Ground state of 26 particles with the Riesz repulsion 1/r² in a 3D harmonic trap

26 identical classical particles move in 3 dimensions, each with the energy U = ρ²/2 at distance ρ from the centre. Each of the 325 pairs adds v = 1/r², with r the straight-line distance. Enclose the lowest energy E₀ over all configurations.

Bounds are rounded outwards (lower ones down, upper ones up). Gaps come from the printed bounds.

The tangent in r² at r = 2.69 gives v ≥ 0.27639 − 0.019099r² (rounded outwards). As Σ_pairs r² ≤ 26 Σρ², each particle is left with U − 0.496574ρ² ≥ 0, and E₀ ≥ 89.8.

The best of 600 numerical descents (point group S4), with its particles grouped by ρ, and with distances and energies from the unrounded positions:
particles | ρ | nearest r | ΣU | Σv within
4 | 0.932 | 1.488 | 1.7367 | 2.5916
22 | 2.12 to 2.31 | 1.49 to 1.66 | 53.9765 | 34.2250
Pairs between rows add 18.8967. The total, verified and rounded up, gives E₀ ≤ 111.427.

Let K(x, x′) = Σ_m K_m(ρ, ρ′) P_m(cos γ), with Legendre polynomials of the angle γ at the centre. If each K_m is a positive semidefinite form in a few functions of ρ, then Σ_ij K, with i = j included, is a sum of squares. Subtracting it and sharing the one-body terms among the pairs gives E₀ ≥ 325 min [v − 2K(x, x′) + W(x) + W(x′)] with W = [U − K(x, x)]/25. With functions adapted to the trial configuration above, a semidefinite program picks K at sampled positions, and the minimum is then bounded rigorously on small cells, and far out by the growth of U. Its dual, the relaxed optimum, is a pair distribution that no configuration need have. The table gives its (uncertified) particle count and mean ρ in zones cut midway between the rows above. Gaps are relative to 26a|v′(a)| = 19.6, with a = 1.63 the median nearest distance.
functions for m = 0, 1, … | relaxed optimum | lower bound | gap | seconds
3 1 1 1 | 16.54 at 1.45, 9.46 at 2.41 | 98.4 | 66% | 6.8
4 2 2 1 1 1 | 0.85 at 0.63, 25.15 at 2.01 | 107.37 | 21% | 6.4
5 3 3 2 2 1 1 1 | 3.98 at 1.03, 22.02 at 2.18 | 110.725 | 3.6% | 6.3
6 4 3 3 3 2 2 1 1 1 | 3.85 at 0.93, 22.15 at 2.2 | 111.204 | 1.1% | 6.9
6 5 4 4 3 3 3 2 2 1 1 1 1 | 3.76 at 0.92, 22.24 at 2.2 | 111.268 | 0.81% | 6.8

A harmonic costs nothing on a thin shell where its own sum vanishes. On the trial's largest row, the unrounded angles give Σ_ij P_m(cos γ) = 0, 0.0004, 0.39, 0.19, 0.03, 0.09, 8.75, 79.68, 64.43, 5.55, 4.06, 7.06 for m = 1 to 12. Of the best kernel's gap of 0.159 (with shares from unrounded values), 26% is the trial's Σ_ij K, led by m = 7 (16%) and m = 4 (4%). Passing from sampled positions to whole cells loses 12%, and the rest is pairs above the minimum.

The number n of particles with ρ < 1.5 is 4 in the trial and 3.76 in the best kernel's relaxed optimum. Once n is fixed, pairs with two, one or no particles there can have separate minima. For n = 4 a new kernel gives 6 × 0.348384 + 88 × 0.342479 + 231 × 0.342199 ≥ 111.276. One more kernel is made for n = 0 to 3 together and one for n = 5 to 26 together (27 s in all), and each n takes the best bound from any kernel, the earlier ones included:
n | E, at least
0 | 111.432
1 | 111.405
2 | 111.362
3 | 111.302
4 | 111.276
5 | 111.341
6 | 111.430
7 to 26 | 111.522
Bounds above 111.427 rule out all but n = 1 to 5 for a ground state. In all, 111.276 ≤ E₀ ≤ 111.427, a gap of 0.77% against the tangent's 110%.